An electron in an orthorhombic nanocrystal with 12 facets

In nm, the crystal is cut out by y ≤ 4, z ≤ 5 and x + y + z ≤ 11, with their images under all sign changes. Bound the lowest eigenvalue λ of the continuum −∇² with hard walls, and the confinement energy 38.1λ/m meV for an effective mass of m = 0.13 electron masses.

Bounds are rounded outwards (lower ones down, upper ones up). Gaps, percentages and energies in meV come from the printed bounds.

facet | copies | corners | area | distance from (0, 0, 0) | copies×area/distance
y = 4 | 2 | (−2, 4, −5), (−7, 4, 0), (−2, 4, 5), (2, 4, 5), (7, 4, 0), (2, 4, −5) | 90 | 4 | 45
z = 5 | 2 | (−2, −4, 5), (2, −4, 5), (6, 0, 5), (2, 4, 5), (−2, 4, 5), (−6, 0, 5) | 64 | 5 | 128/5
x + y + z = 11 | 8 | (11, 0, 0), (7, 4, 0), (2, 4, 5), (6, 0, 5) | 20√3 | 11√3/3 | 480/11

The volume is 240 + 640/3 + 1760/3 = 1040, and a ball of that volume has a lower level (Faber–Krahn), so λ ≥ 0.2498. A trial state that is constant on scaled copies of the surface gives λ ≤ π²Σ(area/distance)/(3×volume) ≈ π²×114.24/(3×1040.0), at most 0.3614.

The section at height z or −z has the area S = 144 − 16z for 0 ≤ z ≤ 5. By Faber–Krahn in the plane it costs at least V = (2.4048255…)²π/S, so the lowest level of −f″ + Vf is a lower bound. With each slab's least V, integrate −f″ + Vf = 0.249f downwards from f(5) = 0:

down to z | largest S | V ≥ | −f′/f
4.75 | 68.00 | 0.267 | 4.00
4.5 | 72.00 | 0.252 | 2.00
4.25 | 76.00 | 0.239 | 1.33
4 | 80.00 | 0.227 | 0.995
3.75 | 84.00 | 0.216 | 0.790
3.5 | 88.00 | 0.206 | 0.651
3.25 | 92.00 | 0.197 | 0.548
3 | 96.00 | 0.189 | 0.469
2.75 | 100.0 | 0.181 | 0.404
2.5 | 104.0 | 0.174 | 0.350
2.25 | 108.0 | 0.168 | 0.303
2 | 112.0 | 0.162 | 0.262
1.75 | 116.0 | 0.156 | 0.224
1.5 | 120.0 | 0.151 | 0.189
1.25 | 124.0 | 0.146 | 0.155
1 | 128.0 | 0.141 | 0.124
0.75 | 132.0 | 0.137 | 0.093
0.5 | 136.0 | 0.133 | 0.062
0.25 | 140.0 | 0.129 | 0.032
0 | 144.0 | 0.126 | 0.00071

With no node and f still growing at the middle, λ ≥ 0.249. Among states even under x → −x, y → −y and z → −z, Liu's Crouzeix–Raviart bound (9971 faces) puts the first two levels above 0.289 and 0.592. Given the second, Lehmann–Goerisch turns each Ritz upper bound into a lower one, here with polynomials on 65 tetrahedra:

degree | functions | lower | upper | gap/upper | time
2 | 85 | 0.3009 | 0.3103 | 3.0% | 20 ms
3 | 287 | 0.30554 | 0.30574 | 0.065% | 40 ms
4 | 682 | 0.305629 | 0.305666 | 0.012% | 0.1 s
6 | 2311 | 0.3056479 | 0.3056521 | 0.0014% | 0.4 s

With 0.3056479 ≤ λ ≤ 0.3056521, the energy is 89.5783 to 89.5796 meV, of which Faber–Krahn proves 82% and the slices 81%. The lowest level that is odd under x → −x lies in [0.45249, 0.45261], by the same method, so it is 43.034 to 43.072 meV higher. The lowest level that is odd under y → −y lies in [0.78055, 0.78103], by the same method, so it is 139.18 to 139.33 meV higher. The lowest level that is odd under z → −z lies in [0.61808, 0.61829], by the same method, so it is 91.565 to 91.629 meV higher.